A wire network of seven cells at flux 1/8 per square

· 1 2 · ·
· 3 4 5 6
7 7 5 5 ·
7 7 7 7 ·
7 · · · ·

Equal digits mark the unit squares of one cell, and thin wires follow the cells' outlines. With f = 1/8 flux quanta per square, bound the lowest eigenvalue λ of (−i d/ds − a)², where a is the vector potential along a wire and junctions are Kirchhoff. In a superconductor, λ sets the Little–Parks shift of Tc.

Bounds are rounded outwards (lower ones down, upper ones up). Percentages come from the printed bounds.

From the picture's lower left corner, the junctions are at A(2, 5), B(1, 4), C(2, 4), D(3, 4), E(4, 4), F(1, 3), G(2, 3), H(4, 3), I(4, 2). A ring of length P whose flux is δ from an integer costs at least (2πδ/P)². Share out each wire's kinetic energy among rings:

cells enclosed | wires | P | flux | level | share | share×level ≥
1 | AB AC BC | 4 | 1/8 | π²/256 | 1/10 | 0.0038
6 | EH EH′ | 4 | 1/8 | π²/256 | 2/5 | 0.0154
1, 3 | AB AC BF CG FG | 6 | 1/4 | π²/144 | 1/5 | 0.0137
4, 5 | CD CG DE EH GI HI | 8 | 1/2 | π²/64 | 1/5 | 0.0308
2, 3, 4 | AC AD BC BF DG FG | 8 | 3/8 | 9π²/1024 | 1/5 | 0.0173
1, 2, 3, 4 | AB AD BF DG FG | 8 | 1/2 | π²/64 | 1/10 | 0.0154
3, 4, 5, 7 | BC BF CD DE EH FI HI | 16 | 3/2 | π²/256 | 3/10 | 0.0115
4, 5, 6, 7 | CD CG DE EH′ FG FI HI | 18 | 3/2 | π²/324 | 1/2 | 0.0152
1, 2, 3, 4, 7 | AB AD BF DG FI GI | 20 | 11/8 | 9π²/6400 | 1/5 | 0.0027

No wire's shares may exceed 1 in all, and each wire collects share×level from every ring through it. The phase θ is for later.

wire | cells beside it | ℓ | θ = 2πf∫x dy | share used | cost per probability
AB | 1 | 2 | −π/4 | 3/5 | 0.0038 + 0.0137 + 0.0154 + 0.0027 = 0.0356
AC | 1, 2 | 1 | −π/2 | 1/2 | 0.0038 + 0.0137 + 0.0173 = 0.0348
AD | 2 | 2 | −3π/4 | 1/2 | 0.0173 + 0.0154 + 0.0027 = 0.0354
BC | 1, 3 | 1 | 0 | 3/5 | 0.0038 + 0.0173 + 0.0115 = 0.0326
BF | 3 | 1 | −π/4 | 1 | 0.0137 + 0.0173 + 0.0154 + 0.0115 + 0.0027 = 0.0606
CD | 2, 4 | 1 | 0 | 1 | 0.0308 + 0.0115 + 0.0152 = 0.0575
CG | 3, 4 | 1 | −π/2 | 9/10 | 0.0137 + 0.0308 + 0.0152 = 0.0597
DE | 5 | 1 | 0 | 1 | 0.0308 + 0.0115 + 0.0152 = 0.0575
DG | 4, 5 | 2 | −3π/4 | 1/2 | 0.0173 + 0.0154 + 0.0027 = 0.0354
EH | 5, 6 | 1 | −π | 9/10 | 0.0154 + 0.0308 + 0.0115 = 0.0577
EH′ | 6 | 3 | −5π/4 | 9/10 | 0.0154 + 0.0152 = 0.0306
FG | 3, 7 | 1 | 0 | 1 | 0.0137 + 0.0173 + 0.0154 + 0.0152 = 0.0616
FI | 7 | 10 | 5π/4 | 1 | 0.0115 + 0.0152 + 0.0027 = 0.0294
GI | 5, 7 | 3 | −π/2 | 2/5 | 0.0308 + 0.0027 = 0.0335
HI | 5 | 1 | −π | 1 | 0.0308 + 0.0115 + 0.0152 = 0.0575

The cheapest wire bounds the whole, so λ ≥ 0.0294, set by FI. From above, London's trial state has constant modulus. If its phase winds (0, 0, 0, 0, 1, 0, 1) times around the cells, its loop currents 2πj obey Kirchhoff's equations, with lengths as resistances and winding − flux as the source:

4j₁ − j₂ − j₃ = −1/8
−j₁ + 4j₂ − j₄ = −1/8
−j₁ + 4j₃ − j₄ − j₇ = −1/8
−j₂ − j₃ + 4j₄ − 2j₅ = −1/8
−2j₄ + 8j₅ − j₆ − 3j₇ = 1 − 3/8
−j₅ + 4j₆ = −1/8
−j₃ − 3j₅ + 14j₇ = 1 − 7/8

Thus j ≈ (−0.05365, −0.04775, −0.04185, −0.01236, 0.08257, −0.01061, 0.02363), and Σj×(right side) ≈ 0.07534. Times 4π², over the total length 31, this gives λ ≤ 0.09595. The windings (0, 0, 0, 0, 0, 0, 1) give the next-lowest value, 0.1033.

Solving on each wire gives an exact count. The levels below k² number Σ⌊kℓ/π⌋ plus the negative pivots of the Hermitian matrix with diagonal Σ cot kℓ and off-diagonals −Σexp(iθ)/sin kℓ.

Here every kℓ is below π, so only the pivots count.

k | pivots, A to I | count
0.2292 | 8.34, 9.99, 12.0, 9.52, 7.76, 5.11, 3.47, 5.15, 0.0071 | 0
0.2293 | 8.34, 9.98, 12.0, 9.52, 7.75, 5.11, 3.46, 5.14, −0.00010 | 1

The count gives 0.052532 ≤ λ ≤ 0.052579. The rings reach 56% of that upper bound, and London's exceeds it by 82%.

The three methods at this and other fields:

flux f | rings' bound, best shares | λ | London's bound | windings
1/16 | 0.0218 | 0.0396 to 0.0397 | 0.0419 | (0, 0, 0, 0, 0, 0, 1)
1/8 | 0.0314 | 0.052532 to 0.052579 | 0.0960 | (0, 0, 0, 0, 1, 0, 1)
3/16 | 0.0338 | 0.0589 to 0.0590 | 0.119 | (0, 0, 0, 0, 1, 0, 1)
1/4 | 0.0335 | 0.0589 to 0.0590 | 0.181 | (0, 0, 0, 0, 1, 0, 2)
3/8 | 0.0362 | 0.0663 to 0.0664 | 0.305 | (0, 0, 0, 1, 1, 0, 3)
1/2 | 0.0468 | 0.0680 to 0.0681 | 0.311 | (0, 1, 1, 0, 2, 0, 3)